Glauber dynamics of the Ising ferromagnet on the honeycomb lattice

Every site of the honeycomb lattice (each site has 3 neighbours) has a spin + or −. A configuration's weight has a factor 2 per bond with equal spins. At rate 1 each site is redrawn given the rest. Bound the generator's least nonzero decay rate Δ, for all large periodic systems whose sides are multiples of 6 cells.

All bounds and ranges are rounded outwards (lower limits down, upper ones up). The percentage width comes from the printed bounds.

Dobrushin's bound. A one-site difference between two coupled copies heals at rate 1. It spreads to a neighbour no faster than its influence, the total variation by which it changes that neighbour's law. So Δ ≥ 1 − Σ influence. Throughout, outside neighbours are treated as independent, even if shared or adjacent, which only adds cases. A site's law, as one neighbour (the partner) changes, with one row for each value of its odds:
other neighbours | odds +:− without the partner | P(+) if the partner is +, − | influence
++ | 4:1 | 8/9, 2/3 | 2/9
+− | 1:1 | 2/3, 1/3 | 1/3
−− | 1:4 | 1/3, 1/9 | 2/9
Here 1 − (3·1/3) is 0, so it fails.

Pairs. Minus the generator is a sum H of projectors hₓ = 1 − (conditional average over site x), which commute unless adjacent, so H² ≥ H + Σ{h,h′} over bonds. Also {h,h′} ≥ −c(h + h′), with c the two sites' maximal correlation given the rest. The largest distinct values:
their odds without each other | joint weights | c²
1:1, 1:1 | [[2,1], [1,2]] | 3²/(3·3·3·3) = 1/9
So the largest c equals the largest influence, and this gains nothing on Dobrushin.

The coefficient of h may depend on the other sites, which h leaves alone. An exact check shows {h,h′} + ah + a′h′ ≥ 0 with these a, listed by the site's odds without its partner, for partner +, −:
4:1 → 0.293, 0.211; 1:1 → 0.334, 0.334; 1:4 → 0.211, 0.293
Over its bonds, a site's a add up to 3·0.293 = 0.879 amid +++; 0.211 + 2·0.334 = 0.879 amid ++−; 2·0.334 + 0.211 = 0.879 amid +−−; 3·0.293 = 0.879 amid −−−. The largest possible sum is 0.879, so Δ ≥ 0.121.

Clusters. A semidefinite program shares the products in H² among the bonds and the connected sets of k sites, so that each set's Σb{h,h′} + Σah is ≥ 0 for every boundary. Then Δ ≥ 1 − Σa, summed over the sets that contain a site.
k | shapes | boundary cases | Δ ≥ (each a constant) | Δ ≥ (each a depends on the neighbours) | unknowns in the latter | seconds
2 | 1 | 6 | none | 0.122 | 6 | 0.01
3 | 1 | 18 | 0.0955 | 0.153 | 20 | 0.04
4 | 2 | 37 | 0.139 | 0.159 | 36 | 0.3
5 | 2 | 84 | 0.151 | 0.166 | 65 | 3
Without the positive products of non-neighbours, k = 5 gives 0.149.

Upper bound. Δ ≤ ⟨H²⟩/⟨H⟩ for any test function. Take Σεₓuₓ, with u = 1, −1 on +, − and ε of one sign. With dₓ = hₓuₓ, the ratio is 1 + 2Σ_bonds Re(ε*ε′)⟨dd′⟩/Σ_sites |ε|²⟨d²⟩. Each average lies between its extremes over all boundary conditions of a surrounding patch:
patch | ⟨d²⟩ | ⟨dd′⟩ | Δ ≤
6 sites (0.01 s) | 0.614 to 0.78 | −0.228 to −0.155 | 0.404
10 sites (0.01 s) | 0.662 to 0.747 | −0.215 to −0.17 | 0.318
14 sites (0.02 s) | 0.686 to 0.731 | −0.206 to −0.182 | 0.254
20 sites (0.3 s) | 0.702 to 0.725 | −0.199 to −0.187 | 0.227
Per cell, the last is 1 + (−6·0.187)/(2·0.725). So 0.166 ≤ Δ ≤ 0.227, a width of 27% of the upper bound.